Stability against breakup of charges (+2, −1, −1, +1, −1) of masses (1.5, 1.5, 1.5, 1, 1) in a plane

Five point charges move in a continuous plane, with H = Σ pᵢ²/2mᵢ + Σᵢ<ⱼ qᵢqⱼ/rᵢⱼ and ħ = 1. Particles 1 to 5 have charges +2, −1, −1, +1, −1 and masses 1.5, 1.5, 1.5, 1, 1. E is the bottom of the spectrum, at zero total momentum, with identical particles symmetric in space. Labels such as 12 name groups of particles. Is there a bound state, and by how much?

All bounds are rounded outwards (lower ones down, upper ones up), with T and the required −V rounded up. Percentages come from the printed numbers and, except the first trial function's, are rounded down.

By the HVZ theorem the continuum starts at the lowest breakup into two fragments. A trial energy proves binding only against lower bounds on those. A fragment with no attraction counts as 0, and a pair with attraction −g/r and ν = 1/mᵢ + 1/mⱼ has −2g²/ν. Triples are bounded below by a verified local energy (Barta) or by their pairs, and quadruples by a splitting into triples. Upper bounds come from Gaussians or from their own breakups. Rounded outwards:
12, 13: g = 2, ν = 4/3, energy −6
15: g = 2, ν = 5/3, energy −4.8
24, 34: g = 1, ν = 5/3, energy −1.2
45: g = 1, ν = 2, energy −1
123: [−9.0892, −9.0503], at least 50% below its pair 12
124, 134: [−6.0110, −6.0000], not shown to be below its pair 12
125, 135: [−8.1890, −8.1525], at least 35% below its pair 12
145: [−4.8073, −4.8000], not shown to be below its pair 15
234: [−1.3664, −1.3562], at least 13% below its pair 24
245, 345: [−1.2688, −1.2592], at least 4.9% below its pair 24
1234: [−9.4985, −9.0624]
1235: [−9.8568, −9.2718]
1245, 1345: [−8.5631, −8.1682]
2345: [−1.7092, −1.3562]

The breakups, up to symmetry, are:
fragments | their charges | energy
123 + 45 | 0, 0 | [−10.0892, −10.0503]
125 + 34 | 0, 0 | [−9.3890, −9.3525]
1235 + 4 | −1, +1 | [−9.8568, −9.2718]
1234 + 5 | +1, −1 | [−9.4985, −9.0624]
1245 + 3 | +1, −1 | [−8.5631, −8.1682]
245 + 13 | −1, +1 | [−7.2688, −7.2592]
234 + 15 | −1, +1 | [−6.1664, −6.1562]
124 + 35 | +2, −2 | [−6.0110, −6.0000]
145 + 23 | +2, −2 | [−4.8073, −4.8000]
2345 + 1 | −2, +2 | [−1.7092, −1.3562]
235 + 14 | −3, +3 | 0
The lowest is 123 + 45.

A first trial function is exp(−Σ aᵢⱼrᵢⱼ²), with a₁₂ = a₁₃ = 2.4, a₁₅ = 0.015, a₂₄ = a₃₄ = 0.0043, a₄₅ = 0.39 and the rest zero. Its kinetic energy is Σaν ≈ (2 × 2.4 × 4/3 + 0.015 × 5/3 + 2 × 0.0043 × 5/3 + 0.39 × 2) ≈ 7.22. Each ⟨1/r⟩ is √(2π/Ω), where Ω is the pair's resistance in a network of conductances aᵢⱼ: Ω₁₂ = Ω₁₃ = 0.4161, Ω₁₄ = 43.42, Ω₁₅ = 42.74, Ω₂₃ = 0.8318, Ω₂₄ = Ω₃₄ = 43.68, Ω₂₅ = Ω₃₅ = 43.00, Ω₄₅ = 2.529. The potential energy is −4 × 3.886 + 2 × 0.3804 − 2 × 0.3834 + 2.748 − 2 × 0.3793 + 2 × 0.3823 − 1.576 ≈ −14.37. The total, about −7.15, is 29% short of −10.0892.

Sums of such Gaussians, symmetrized and with every aᵢⱼ locally optimized as a random search adds terms, under a growing cap on their widths, give in ball arithmetic the upper bounds U. Margins are relative, and rounded down.
Gaussians | U | margin below −10.0892 | below −10.0503 (no proof) | seconds
1 | −8.26 | −18.2% | −17.9% | 0.06
4 | −9.77 | −3.17% | −2.79% | 0.3
12 | −10.00 | −0.885% | −0.501% | 1.0
35 | −10.4766 | 3.83% | 4.24% | 2.0
100 | −10.5382 | 4.45% | 4.85% | 5.9
300 | −10.5498 | 4.56% | 4.97% | 34

U first passes −10.0892 with 35 Gaussians. The system is bound, by at least 0.460. A separate splitting of H into triples gives E ≥ −12.853, so the binding energy is at most 2.81.

In the last trial state (⟨1/r⟩ is rounded so as to raise the energy, and ⟨r⟩ is uncertified):
pairs | qᵢqⱼ | ⟨1/r⟩ | ⟨r⟩ | ⟨r⟩ of the pair alone
12, 13 | −2 | 4.7254 | 0.463 | 0.333
14 | +2 | 1.4809 | 1.03 | –
15 | −2 | 2.9398 | 0.766 | 0.417
23 | +1 | 2.5269 | 0.654 | –
24, 34 | −1 | 1.8233 | 0.999 | 0.833
25, 35 | +1 | 1.8684 | 0.903 | –
45 | −1 | 1.8966 | 0.974 | 1.00
Its potential energy is thus V ≤ −21.098, and its kinetic energy is found to be T ≤ 6.2632/m₁ + 3.1499/m₂ + 3.1499/m₃ + 0.77282/m₄ + 1.4018/m₅. For other masses the same state, best dilated, gives E ≤ −V²/(4T). That proves binding if it's below each breakup whose fragments don't have opposite charges, since a 1/r tail binds any that do. For a fragment of three or more, lighter particles keep the lower bound, and ones f times as heavy at worst multiply it by f. For example:
change | T | E ≤ | those breakups ≥ | verdict
m₁ × 0.8 | 11.594 | −9.598 | −10.090 (123 + 45) | undecided
m₁ × 1.25 | 9.7149 | −11.454 | −12.362 (123 + 45) | undecided
m₂ × 0.8 | 11.075 | −10.047 | −10.090 (123 + 45) | undecided
m₂ × 1.25 | 10.130 | −10.985 | −12.362 (123 + 45) | undecided
m₄ × 0.8 | 10.744 | −10.357 | −9.979 (123 + 45) | bound
m₄ × 1.25 | 10.396 | −10.704 | −10.201 (123 + 45) | bound
m₅ × 0.8 | 10.901 | −10.208 | −9.979 (123 + 45) | bound
m₅ × 1.25 | 10.270 | −10.835 | −11.437 (125 + 34) | undecided
m₂ and m₃ × 0.8 | 11.600 | −9.593 | −10.090 (123 + 45) | undecided
m₂ and m₃ × 1.25 | 9.7100 | −11.460 | −12.362 (123 + 45) | undecided
At the original masses it's enough that −V ≥ 20.635 > √(4 × 10.550 × 10.0892). The repulsions add up to at most 9.226 and can only raise thresholds, so they could all be 5.0% stronger.